Thermal correlation of the spin-½ XXZ model on the star (3.12.12) lattice at T = 25

The infinite star (3.12.12) lattice has sites A to F in each cell (x,y). The bonds are A–B, A–C, A–F(0,−1), B–C, B–E(−1,0), C–D, D–E, D–F, E–F and their translates, where a bare letter means cell 0. Each site has Pauli matrices X, Y, Z, and H is the sum of XᵢXⱼ + YᵢYⱼ + 4 ZᵢZⱼ over bonds. Bound ⟨Z₁Z₂⟩, where spin 1 is on A and spin 2 is on B, in any equilibrium state at temperature T = 25 that has all of H's symmetries.

Bounds are rounded outwards (lower ones down, upper ones up), unless marked "about". Gaps come from the printed numbers.

In equilibrium no local operator a can lower the free energy, which gives the energy–entropy balance ⟨a†[H,a]⟩/T ≥ ⟨a†a⟩ ln(⟨a†a⟩/⟨aa†⟩). The right side is convex, and so at least its tangent (1 + t)⟨a†a⟩ − c⟨aa†⟩ whenever c ≥ eᵗ.

Number the nearby sites 3 = C, 4 = F(0,−1), 5 = E(−1,0). Then [H, X₁] = −2iZ₁Y₂ + 8iY₁Z₂ − 2iZ₁Y₃ + 8iY₁Z₃ − 2iZ₁Y₄ + 8iY₁Z₄ and [H, Z₁] = −2iY₁X₂ + 2iX₁Y₂ − 2iY₁X₃ + 2iX₁Y₃ − 2iY₁X₄ + 2iX₁Y₄, and so on. Symmetry, with complex conjugation, reduces the averages needed below to m₁ = ⟨Z₁Z₂⟩, m₂ = ⟨X₁X₂⟩, m₃ = ⟨X₁X₄⟩, m₄ = ⟨Z₁Z₄⟩ and m₅ = ⟨Z₂Z₄⟩. Each inequality is scaled to whole numbers.

For a lower bound:
The positive operator (1 + Z₂Z₃)(1 + Z₁Z₃) gives 1 + 3m₁ ≥ 0.
So m₁ ≥ −1/3.

For an upper bound:
a = X₂ − X₁ + iY₁Z₂ − iZ₁Y₂ has ⟨a†a⟩ = 4 + 4m₁, ⟨aa†⟩ = 4 − 4m₁ − 8m₂ and ⟨a†[H,a]⟩ = −40 − 104m₁ − 16m₂ − 16m₃ − 32m₄ − 32m₅, and with t = 0, c = 1 gives −5 − 38m₁ − 27m₂ − 2m₃ − 4m₄ − 4m₅ ≥ 0.
a = X₂ + X₁ − iY₁Z₂ − iZ₁Y₂ has ⟨a†a⟩ = 4 + 4m₁, ⟨aa†⟩ = 4 − 4m₁ + 8m₂ and ⟨a†[H,a]⟩ = −24 − 88m₁ − 16m₂ − 16m₃ − 32m₄ − 32m₅, and with t = 1/4, c = 9/7 gives −143 − 2391m₁ + 1688m₂ − 112m₃ − 224m₄ − 224m₅ ≥ 0.
The positive operator (1 + Z₂Z₄)(1 + Z₁Z₄) gives 1 + m₁ + m₄ + m₅ ≥ 0.
Added with weights 61, 1, 459, these make 11 − 4250m₁ + 41m₂ − 234m₃ − 9m₄ − 9m₅ ≥ 0. As no m exceeds 1 in size, m₁ ≤ 152/2125, about 0.072.

Imposing this for every a on k connected sites, at 12 equally spaced t up to ±0.6875, with stationarity and positive density matrices on k + 1 sites, is a semidefinite program. Gaps are relative to the size of a 14-site cluster's uncertified −0.13.
k | shapes of k sites | unknown averages | m₁ ≥ | m₁ ≤ | gap | time
1 | 1 | 4 | −1.000 | 0.670 | 1285% | 0.09 s
2 | 2 | 6 | −0.236 | −0.080 | 120% | 0.2 s
3 | 2 | 47 | −0.158 | −0.104 | 42% | 1 s

At k = 3, the range is [−0.334, 1.000] without the balance inequalities, [−0.318, −0.103] with only the negative t, [−0.158, −0.091] with only the positive t, and [−0.162, −0.101] with four t up to ±0.5625. Leaving out stationarity changes neither end by as much as 0.001. At other temperatures, with the t spaced to suit, it is [−0.041, −0.036] at T = 100, [−0.080, −0.064] at T = 50, [−0.281, −0.136] at T = 25/2 and [−0.334, −0.142] at T = 25/4.